The first gap of a non-separable two-dimensional optical lattice, without searching the zone

An atom in the infinite continuum has H = −(∂x² + 0.75∂y²) + V, of period 2π in each coordinate, with

V = −0.8 C₁ − 0.8 C₂ + 0.8 C₃ − 0.8 C₄
C₁ = cos x
C₂ = cos y
C₃ = cos x cos y
C₄ = cos 2y

All quantities are dimensionless, and Eₙ(k) is the nth Bloch level. Bound Δ = min E₂(k) − max E₁(k).

Bounds are rounded outwards (lower ones down, upper ones up). Percentages and bounds on Δ come from the printed numbers.

First compare with separable potentials. For factors in [−1, 1], a product falls short of 1 by at most the sum of their shortfalls, and is at most the mean of their squares. Both bounds are exact at the origin:

−1 + cos x + cos y ≤ C₃ ≤ 1/2 + (1/4) cos 2x + (1/4) cos 2y
V ≥ V₋ = −0.8 − 0.8 cos 2y
V ≤ V₊ = 0.4 − 0.8 cos x + 0.2 cos 2x − 0.8 cos y − 0.6 cos 2y

Their bands are sums of one-dimensional bands, whose edges are periodic or antiperiodic levels. Leaving out the constants:

axis | V₋: band 1 starts above | V₋: band 2 starts above | V₊: band 1 ends below
x | 0.000 | 0.250 | −0.187
y | −0.104 | 0.053 | −0.477

So E₁ ≤ 0.4 − 0.187 − 0.477 = −0.264 and, exciting along y, E₂ ≥ −0.8 + 0.053 = −0.747. These bounds overlap, so they don't decide whether there is a gap.

Next put walls at x, y = ±π. Every Bloch state is allowed by free (Neumann) walls, and every state within hard (Dirichlet) walls obeys any Bloch condition. So at all k, E₂ is at least the second free level N₂, and E₁ at most the first hard level D₁. The box's states separate by parity. Term by term V ≥ −(0.8×1 + 0.8×1 + 0.8×1 + 0.8×1) = −3.2, and subdividing the cell proves V ≥ v = −1.61.

The factor cosⁿ(x/2) vanishes on the walls, and has ⟨−∂x²⟩ = n²/(8n − 4) and ⟨cos hx⟩ = n!²/[(n − h)!(n + h)!]. The product with n = 1 and 4 has kinetic energy 1/4 + 3/7, and ⟨C₁⟩ = 1/2, ⟨C₂⟩ = 4/5, ⟨C₃⟩ = 2/5 and ⟨C₄⟩ = 2/5. So D₁ ≤ −0.361.

N₂ is the least of the second all-even free level and the other parities' lowest ones.

In large bases of sines and cosines, Ritz's method and a Schur complement, with V ≥ −1.61 on the omitted functions, give:

walls | first function | its energy | lowest level | second level
free | 1 | 0 | [−0.602, −0.601] | [0.097, 0.098]
free | sin(y/2) | 0.5875 | [−0.006, −0.005] | –
free | sin(x/2) | 0.65 | [−0.24073, −0.24072] | –
free | sin(x/2) sin(y/2) | 1.4375 | [1.132, 1.133] | –
hard | cos(x/2) cos(y/2) | −0.1625 | [−0.40213, −0.40212] | –

So N₂ ≥ −0.24073, from the sin(x/2) level, D₁ ≤ −0.40212, and Δ ≥ 0.16139. Conversely, E₂ ≤ −0.24072 at k = (1/2, 0) and E₁ ≥ −0.40213 at (1/2, 1/2), so Δ ≤ 0.16141. Reflected in the walls, a box's states are Bloch states, and here the walls lose nothing within the precision. Smaller bases, with at least one function for each level, fall short of that upper bound on Δ as follows.

kinetic energy up to | free functions | N₂ ≥ | D₁ ≤ | Δ ≥ | relative shortfall | time
1 | 7 | −0.93 | −0.16 | −0.77 | 577% | 8 ms
2.5 | 13 | −0.40 | −0.36 | −0.04 | 125% | 18 ms
5 | 24 | −0.2472 | −0.3999 | 0.1527 | 5.4% | 13 ms
10 | 44 | −0.24091 | −0.40199 | 0.16108 | 0.20% | 10 ms
20 | 82 | −0.24073 | −0.40212 | 0.16139 | 0.012% | 12 ms

Moving one pair of walls to 0 and 2π gives N₂ ≥ −0.444 and D₁ ≤ −0.236 for x; N₂ ≥ −0.579 and D₁ ≤ 0.014 for y. Each of these fails to separate the bands.